Lower bounds from smaller clusters, for ⁹Be K⁻ π⁻ μ⁻

Four point charges move in continuous three-dimensional space, with H = Σ pᵢ²/2mᵢ + Σᵢ<ⱼ qᵢqⱼ/rᵢⱼ and ħ = 1. Particles 1 to 4 are ⁹Be, K⁻, π⁻, μ⁻, with charges +4, −1, −1, −1 and masses 79.43, 4.672, 1.321, 1 in muon masses, so that energies are in muonic hartree. Only Coulomb forces act, and nothing decays. E is the bottom of the spectrum, at zero total momentum. Labels such as 12 name groups of particles. Bound E by splitting H.

Bounds are rounded outwards (lower ones down, upper ones up). Gaps, and percentages of them, come from the printed numbers.

If H is split into pieces, E is at least the sum of their ground energies. An attraction −g/r with kinetic energy νk²/2, where the momentum k is conjugate to the separation, has the ground energy −g²/(2ν). An isolated pair has ν = 1/mᵢ + 1/mⱼ:
attracting pairs | g | ν | energy alone
12 | 4 | 1/79.43 + 1/4.672 | −35.30
13 | 4 | 1/79.43 + 1/1.321 | −10.40
14 | 4 | 1/79.43 + 1 | −7.901

Drop the repulsions (23, 24, 34) and divide each particle's kinetic energy equally among its attractions. Rounded down, the pairs get ν₁₂ = 0.2182; ν₁₃ = 0.7611; ν₁₄ = 1.004, so E ≥ −½[16/0.2182 + 16/0.7611 + 16/1.004] ≥ −55.15. Better, particle 1 gives all to 12. Then ν₁₂ = 0.2266; ν₁₃ = 0.7570; ν₁₄ = 1, and E ≥ −½[16/0.2266 + 16/0.7570 + 16/1] ≥ −53.88.

At zero total momentum p₁ can be eliminated, and any combination Σcₙpₙ with cⱼ − cᵢ = 1 (and c₁ = 0) is conjugate to the separation of i and j. A semidefinite program picks
k₁₂ = p₂ + 0.043p₃ + 0.045p₄, ν₁₂ = 0.226
k₁₃ = 0.004p₂ + p₃ + 0.009p₄, ν₁₃ = 0.768
k₁₄ = 0.002p₂ + 0.005p₃ + p₄, ν₁₄ = 1.011
To three decimals, Σνk² is 0.226p₂² + 0.768p₃² + 1.012p₄² + 0.026p₂·p₃ + 0.024p₂·p₄ + 0.025p₃·p₄, and twice the kinetic energy is 0.227p₂² + 0.77p₃² + 1.013p₄² + 0.025p₂·p₃ + 0.025p₂·p₄ + 0.025p₃·p₄. Unrounded, the latter minus the former is positive semidefinite. So E ≥ −½[16/0.226 + 16/0.768 + 16/1.011] ≥ −53.73.

A triple can also keep part of a repulsion. Each takes a positive part of the kinetic form, which fixes its three ν (rounded here, with their shares of the isolated values; the rest of each is spent in triples that lack that pair). Its energy is at least inf (hφ)/φ for its Hamiltonian h and any φ > 0 (Barta). Here log φ is a polynomial of 255 terms in compactified distances, and Bernstein expansions verify the infimum. With optimized shares:
123: potential −2.12/r₁₂ − 2.32/r₁₃ + 1/r₂₃, with ν₁₂ = 0.1198 (53%), ν₁₃ = 0.3866 (50%), ν₂₃ = 0.4764 (49%). Its pair 12 alone would have −18.76, and the triple is above −21.301.
124: potential −1.88/r₁₂ − 1.6/r₁₄ + 1/r₂₄, with ν₁₂ = 0.1068 (47%), ν₁₄ = 0.2729 (27%), ν₂₄ = 0.3486 (29%). Its pair 12 alone would have −16.55, and the triple is above −17.331.
134: potential −1.68/r₁₃ − 2.4/r₁₄ + 1/r₃₄, with ν₁₃ = 0.3828 (50%), ν₁₄ = 0.7388 (73%), ν₃₄ = 1.0492 (60%). Its pair 14 alone would have −3.898, and the triple is above −5.539.
So E ≥ −21.301 − 17.331 − 5.539 ≥ −44.18.

From above, 200 correlated Gaussians give E ≤ −44.00, in ball arithmetic. Relative to that energy:
pieces | E ≥ | gap | seconds
pairs, equal shares | −55.15 | 25% | –
pairs, tuned shares | −53.88 | 22% | –
pairs, mixed momenta | −53.73 | 22% | 0.03
triples | −44.18 | 0.41% | 76
Thus −44.18 ≤ E ≤ −44.00, from the row for triples. Triples close 98% of the gap that pairs leave.

The rest is uncertified. The triples' own trial energies add up to −44.05, so up to about 72% of their gap comes from bounding them, and the rest from the splitting. With the repulsions dropped, the best triples would give about −53.6. In the Gaussian state the repulsion is 3.57 (23), 2.49 (24) and 1.80 (34), or 81% of the pairs' gap of 9.73. Each triple's mean in that state exceeds its bound. The last column is the loss, relative to |E|, of the best splitting without that triple and its copies.
triple | mean | excess, over all copies | loss without it
123 | −21.224 | 0.077 | 9.3%
124 | −17.275 | 0.056 | 6.7%
134 | −5.509 | 0.030 | 4.4%

The relaxations' optimal ⟨1/r⟩, beside the Gaussian state's:
pairs | coupling | pairs' optimum | triples' optimum | Gaussians
12 | −4 | 17.7 | 18 | 17.5
13 | −4 | 5.21 | 3.8 | 3.86
14 | −4 | 3.96 | 2.6 | 2.61
23 | +1 | dropped | 3.5 | 3.57
24 | +1 | dropped | 2.5 | 2.49
34 | +1 | dropped | 1.8 | 1.80